Seven quantum particles joined as a network of 10 bonds: bounds from springs

Seven distinguishable particles of mass 1, except that number 6 has mass 10, move in the three-dimensional continuum at zero total momentum. They are bonded along 12, 13, 14, 15, 17, 23, 24, 26, 34, 36, and H = Σpᵢ²/2mᵢ + Σ_bonds v(r), with ħ = 1. Bound the ground-state energy E for v = −1/√r and v = r⁴.

Bounds are rounded outwards (lower ones down, upper ones up), and the constants in their formulas in the safe direction. Percentages come from the printed numbers.

If the kinetic energy is at least Σap², with each p conjugate to its bond, then E is at least the sum of the lowest levels e(a) of ap² + v. The naive split divides each particle's 1/2m equally among its bonds. Any springs kr²/2 on the bonds give a split that wastes nothing: if their ground state has ⟨r²⟩ = (3/2)D on a bond, then a = kD²/2 and p = Σₗ⟨rₗ·r⟩pₗ/⟨r²⟩ (optimized Hall–Post). In the tables D, a and e are rounded down in turn, and sums count each bond of a row. For k = 1 the normal modes' z = ω² solve (z − 1)(z − 5)(5z⁴ − 61z³ + 226z² − 254z + 64) = 0, and are 0.352, 1, 1.36, 4.40, 5, 6.10, so Σω = ΣD ≈ 9.56.
bonds | naive a | D | a
12, 13 | 1/10 + 1/8 = 9/40 | 0.90764 | 0.41190
14 | 1/10 + 1/6 = 4/15 | 0.95549 | 0.45648
15, 17 | 1/10 + 1/2 = 3/5 | 1.28398 | 0.82430
23 | 1/8 + 1/8 = 1/4 | 0.89442 | 0.39999
24, 34 | 1/8 + 1/6 = 7/24 | 0.95829 | 0.45915
26, 36 | 1/8 + 1/40 = 3/20 | 0.70500 | 0.24851

For v = −1/√r, scaling gives e(a) ≥ −0.438042/a^(1/3). The best springs obey k ∝ 1/D^(5/4), solved by iteration (0.05 s) and rounded.
bond | naive e | e at k = 1 | tuned k | D | a | e
12 (×2) | −0.7203 | −0.5888 | 0.57 | 1.2086 | 0.4163 | −0.5867
14 | −0.6806 | −0.5690 | 0.5 | 1.3464 | 0.4531 | −0.5704
15 (×2) | −0.5194 | −0.4672 | 0.21 | 2.6988 | 0.7647 | −0.4791
23 | −0.6954 | −0.5946 | 0.65 | 1.0846 | 0.3823 | −0.6036
24 (×2) | −0.6606 | −0.5679 | 0.53 | 1.2728 | 0.4293 | −0.5807
26 (×2) | −0.8245 | −0.6968 | 1 | 0.7699 | 0.2963 | −0.6571
Summing over bonds gives E ≥ −6.8256 (naive), −5.8050 (k = 1) and −5.7812 (tuned k). Parabolas α + 0.0973 kr²/2 that touch v lie above it, so envelope theory gives Σα + (3/2)Σω ≤ −7.9296 + 10.1683 × √0.0973, and E ≤ −4.7578. A Gaussian with variances sD has ⟨H⟩ ≤ 2.5421/s − 8.0792/s^(1/4), so E ≤ −5.6122 at s = 1.36. Write it as exp(−ρ²/4s). Any function of this hyperradius ρ sees at most −0.56492∇² − 16.346/√ρ in 18 dimensions, the operator that reproduces those terms, so E ≤ −5.6425.
Thus −5.7812 ≤ E ≤ −5.6425. Relative to the best upper bound, the three splits fall short by 21%, 2.9% and 2.5%, and the envelope misses by 16%. Tuning the springs closes 15% of the gap left at k = 1.

For v = r⁴, scaling gives e(a) ≥ 3.79967 a^(2/3). The best springs obey k ∝ D, solved by iteration (0.05 s) and rounded.
bond | naive e | e at k = 1 | tuned k | D | a | e
12 (×2) | 1.405 | 2.1034 | 0.79 | 1.01649 | 0.40813 | 2.0906
14 | 1.574 | 2.2526 | 0.82 | 1.05201 | 0.45375 | 2.2436
15 (×2) | 2.703 | 3.3404 | 1 | 1.29356 | 0.83664 | 3.3736
23 | 1.507 | 2.0627 | 0.79 | 1.01929 | 0.41038 | 2.0983
24 (×2) | 1.671 | 2.2614 | 0.83 | 1.06609 | 0.47166 | 2.3023
26 (×2) | 1.072 | 1.5019 | 0.65 | 0.84389 | 0.23144 | 1.4323
Summing over bonds gives E ≥ 16.783 (naive), 22.7295 (k = 1) and 22.7395 (tuned k). Parabolas α + 3.91 kr²/2 that touch v lie below it, so envelope theory gives Σα + (3/2)Σω ≥ −6.467 + 13.091 × √3.91, and E ≥ 19.418. A Gaussian with variances sD has ⟨H⟩ ≤ 3.2730/s + 168.85 s², so E ≤ 23.027 at s = 0.213. Functions of its hyperradius see at most −0.72734∇² + 0.46903 ρ⁴ in 18 dimensions, so E ≤ 22.952.
Thus 22.7395 ≤ E ≤ 22.952. Relative to the best upper bound, the three splits fall short by 27%, 0.97% and 0.93%, and the envelope misses by 15%. Tuning the springs closes 4% of the gap left at k = 1.